Twelve s and d bosons between the U(5), O(6) and SU(3) limits: the lowest L = 4 level

In the interacting boson model of a nucleus, twelve bosons occupy one s and five d states. With n_d the number of d bosons, d̃_m = (−1)^m d_(−m) and T_k = [d† × d̃] coupled to rank k,
H = 40 n_d − Q·Q, Q = d†s + s†d̃ − 0.4 (√7/2) T₂,
in units of the quadrupole strength. Bound E, the lowest energy with angular momentum L = 4.

After allowing for any numerical error, bounds are rounded outwards (lower ones down, upper ones up), and gaps come from the printed numbers. In the pair matrices, diagonal elements are rounded down, and the others away from zero.

Q = 0.6 Q′ + 0.4 Q″ mixes generators of O(6) and SU(3), so Q·Q = 0.6 Q′·Q′ + 0.4 Q″·Q″ − 0.42 T₂·T₂. In the labels σ of O(6) and τ of O(5), Q′·Q′ = σ(σ + 4) − τ(τ + 3), while Q″·Q″ = C/2 − 3L(L + 1)/8 with the SU(3) Casimir C = λ² + μ² + λμ + 3λ + 3μ, and T₂·T₂ = [4n_d(n_d + 5) − 4τ(τ + 3) + L(L + 1)]/14. So at L = 4, H = f − 0.6 σ(σ + 4) − 0.2 C, with f = 40.6 n_d + 0.12 n_d² + 0.48 τ(τ + 3) + 3.6, and E is at least the sum of the parts' minima. This L allows τ = 2, 3, 4, 5, 6, … with n_d = τ, τ + 2, …, and f is least at n_d = 2, τ = 2. With σ ≤ 12 and C ≤ 24·27 (at λ = 24, μ = 0), E ≥ 90.08 − 115.2 − 129.6 ≥ −154.72. The first two parts both conserve τ, and together are tridiagonal in n_d, since σ(σ + 4) = 12·16 − P†P with P = d̃·d̃ − s². At τ = 2 the diagonal is (28.88, 101.92, 185.52, 279.68, 384.4, 499.68) and the off-diagonal −0.6·(√1620, √2464, √2340, √1440, √340), with no eigenvalue below 21.13. Next, τ = 3 has none below 56.06, τ = 4 none below 93.67 and τ = 5 none below 133.83, nor do the remaining τ. So E ≥ 21.13 − 129.6 ≥ −108.47.

H is also a sum over 66 pairs, once one-body terms are shared among 11 partners. On the pair states (s², d²) of spin 0, (sd, d²) of spin 2 and d² of spin 4, the pair Hamiltonian, rounded so that its lowest eigenvalues can only fall, is [−0.9091, −4.4722; −4.4722, 6.48], [1.0654, 1.4967; 1.4967, 7.16] and 6.88, with lowest eigenvalues ≥ −3.0155, 0.7176 and 6.88. So E ≥ 66·(−3.0155) ≥ −199.03. Fixing ⟨L·L⟩ = 20 gives −109.86. That optimum is no state, since its unrounded moments give ⟨|d†s − s†d̃|²⟩ ≈ −66 and ⟨T₃·T₃⟩ ≈ −5.3.

Squares of one-body operators can't be negative, so they can be subtracted from H first, as can any multiple of L·L − 20, which vanishes in this sector. The best choice, rounded, is O₁†·O₁ + 0.874 (L·L − 20), with O₁ = −0.49 d†s + 1.15 s†d̃ + 0.17 (√7/2) T₂. The pair matrices become [−0.8626, −1.9521; −1.9521, 15.9285], [−0.943, 1.2868; 1.2868, 11.4874] and −1.0792, with lowest eigenvalues ≥ −1.0866, −1.0749 and −1.0792. So E ≥ 66·(−1.0866) ≥ −71.72. Unrounded, the bound is −71.57. Reoptimized, it falls to −91.71 without the squares of rank 2, while any other one kind can be left out to these digits.

The lowest L = 4 states of the three symmetry limits, and diagonalization (297 states), give upper bounds. The relaxations' moments are uncertified.
source | bound on E | ⟨n_d⟩ | ⟨n_d²⟩ | ⟨Q·Q⟩
U(5) vibrator | ≤ −12.71 | 2.00 | 4.00 | 92.72
O(6) γ-soft rotor | ≤ 32.05 | 5.46 | 32.85 | 186.41
SU(3) rotor | ≤ 103.32 | 7.80 | 63.54 | 208.57
diagonalization | ≤ −41.84 | 2.86 | 9.53 | 156.05
with squares (40 ms) | ≥ −71.57 | 1.52 | 8.04 | 132.28
pairs and L·L (30 ms) | ≥ −109.86 | 1.65 | 19.86 | 176.05
So −71.57 ≤ E ≤ −41.84, with the lower bound from the unrounded squares, which aren't printed. Relative to the quadrupole energy 156.05, the gaps are 72% for the separate Casimirs, 43% for the tridiagonal bound, 44% for pairs with ⟨L·L⟩ fixed and 19% with squares. Those last two fix only the mean of L·L, and mixing 1/30 of the true L = 24 level into the L = 0 one meets that at the energy (1/30)·454.08 + (29/30)·(−86.91) ≈ −68.88, which no positivity condition could exclude.

Two lower bounds and the upper bound, for even L up to 8:
L | tridiagonal | with squares | E ≤
0 | −173.10 | −88.89 | −86.91
2 | −143.06 | −83.79 | −67.27
4 | −108.47 | −71.57 | −41.84
6 | −69.58 | −52.31 | −11.08
8 | −26.57 | −25.97 | 24.53
E(2) − E(0) lies between 3.12 and 21.62, and the ratio [E(4) − E(0)]/[E(2) − E(0)] between 0.78 and 14.45.